Masses 1, 4, 4, 5 and 10 with charges 3, 1, 3, 3 and 1 in a 2D trap, at coupling 0.5

In the 2D continuum (ħ = 1), with no exchange symmetry imposed,
H = p₁²/2 + p₂²/8 + p₃²/8 + p₄²/10 + p₅²/20 + 3r₁²/2 + r₂²/2 + 3r₃²/2 + 3r₄²/2 + r₅²/2 + 1.5/r₁₂ + 4.5/r₁₃ + 4.5/r₁₄ + 1.5/r₁₅ + 1.5/r₂₃ + 1.5/r₂₄ + 0.5/r₂₅ + 4.5/r₃₄ + 1.5/r₃₅ + 1.5/r₄₅.
Bound the lowest energy E.

Final and intermediate bounds are rounded outwards (lower ones down, upper ones up), with their coefficients rounded in the safe direction. The gap comes from the printed bounds.

1. No repulsion. Dropping the positive repulsion leaves independent oscillators, so E ≥ (√3 + 1/2 + √3/2 + √15/5 + √10/10) ≥ 4.18.

2. Tangents. By convexity in r², g/r ≥ 3g/(2d) − gr²/(2d³):
d = 1.8: 1.5/r₁₂ ≥ 1.25 − 0.258r₁₂²/2
d = 1.8: 4.5/r₁₃ ≥ 3.75 − 0.772r₁₃²/2
d = 1.8: 4.5/r₁₄ ≥ 3.75 − 0.772r₁₄²/2
d = 2: 1.5/r₁₅ ≥ 1.125 − 0.188r₁₅²/2
d = 3: 1.5/r₂₃ ≥ 0.75 − 0.056r₂₃²/2
d = 2: 1.5/r₂₄ ≥ 1.125 − 0.188r₂₄²/2
d = 1.7: 0.5/r₂₅ ≥ 0.441 − 0.102r₂₅²/2
d = 1.76: 4.5/r₃₄ ≥ 3.835 − 0.826r₃₄²/2
d = 1.9: 1.5/r₃₅ ≥ 1.184 − 0.219r₃₅²/2
d = 1.8: 1.5/r₄₅ ≥ 1.25 − 0.258r₄₅²/2
The potential is then at least 18.46 + Σ Kᵢⱼrᵢ·rⱼ/2, with K = [1.01, 0.258, 0.772, 0.772, 0.188; 0.258, 0.396, 0.056, 0.188, 0.102; 0.772, 0.056, 1.127, 0.826, 0.219; 0.772, 0.188, 0.826, 0.956, 0.258; 0.188, 0.102, 0.219, 0.258, 0.233].

3. A sum of squares. For symmetric B and the mass matrix M, Σ ‖(∇ⱼ + (Br)ⱼ)ψ‖²/(2mⱼ) ≥ 0 says that the kinetic energy plus r·BM⁻¹Br/2 is at least Σ Bᵢᵢ/mᵢ. B = [0.92, 0.21, 0.52, 0.54, 0.11; 0.21, 1.13, −0.11, 0.15, 0.18; 0.52, −0.11, 1.7, 0.74, 0.21; 0.54, 0.15, 0.74, 1.57, 0.35; 0.11, 0.18, 0.21, 0.35, 1.26] leaves
K − BM⁻¹B = [0.025445, 0.001595, −0.003855, −0.002285, −0.00161; 0.001595, 0.02191, −0.001355, −0.000825, 0.000645; −0.003855, −0.001355, 0.017145, −0.004885, −0.00076; −0.002285, −0.000825, −0.004885, 0.016645, −0.001; −0.00161, 0.000645, −0.00076, −0.001, 0.018515],
which is diagonally dominant, hence nonnegative. Dropping it, E ≥ 18.46 + (0.92 + 1.13/4 + 1.7/4 + 1.57/5 + 1.26/10) ≥ 20.52.

4. A Gaussian trial state. In exp(−r·Cr/20), ⟨pᵢ²⟩ = Cᵢᵢ/10, and each Cartesian component has the covariance 5C⁻¹. A component of rᵢⱼ has the variance σ² = 5(C⁻¹ᵢᵢ + C⁻¹ⱼⱼ − 2C⁻¹ᵢⱼ), and ⟨1/rᵢⱼ⟩ = √(π/2)/σ. Take C = [9, 2, 6, 6, 0; 2, 12, −2, 1, 2; 6, −2, 14, 8, 4; 6, 1, 8, 13, 4; 0, 2, 4, 4, 16], whose leading minors are 9, 104, 940, 6866, 87496, with C⁻¹ = [18584, −4336, −6568, −5280, 3504; −4336, 9072, 4056, −576, −2004; −6568, 4056, 12924, −4424, −2632; −5280, −576, −4424, 12536, −1956; 3504, −2004, −2632, −1956, 6866]/87496.
Kinetic energy: 0.05(9 + 12/4 + 14/4 + 13/5 + 16/10) = 0.985
Trap: 5(3·18584 + 9072 + 3·12924 + 3·12536 + 6866)/87496 ≤ 8.462
Repulsion: √(8749.6π)·(1.5/√36328 + 4.5/√44644 + 4.5/√41680 + 1.5/√18442 + 1.5/√13884 + 1.5/√22760 + 0.5/√19946 + 4.5/√34308 + 1.5/√25054 + 1.5/√23314) ≤ 21.896
So E ≤ 0.985 + 8.462 + 21.896 ≤ 31.35.

Result: 20.52 ≤ E ≤ 31.35. The gap is 39.9% of the trial energy's rise above step 1, 27.17.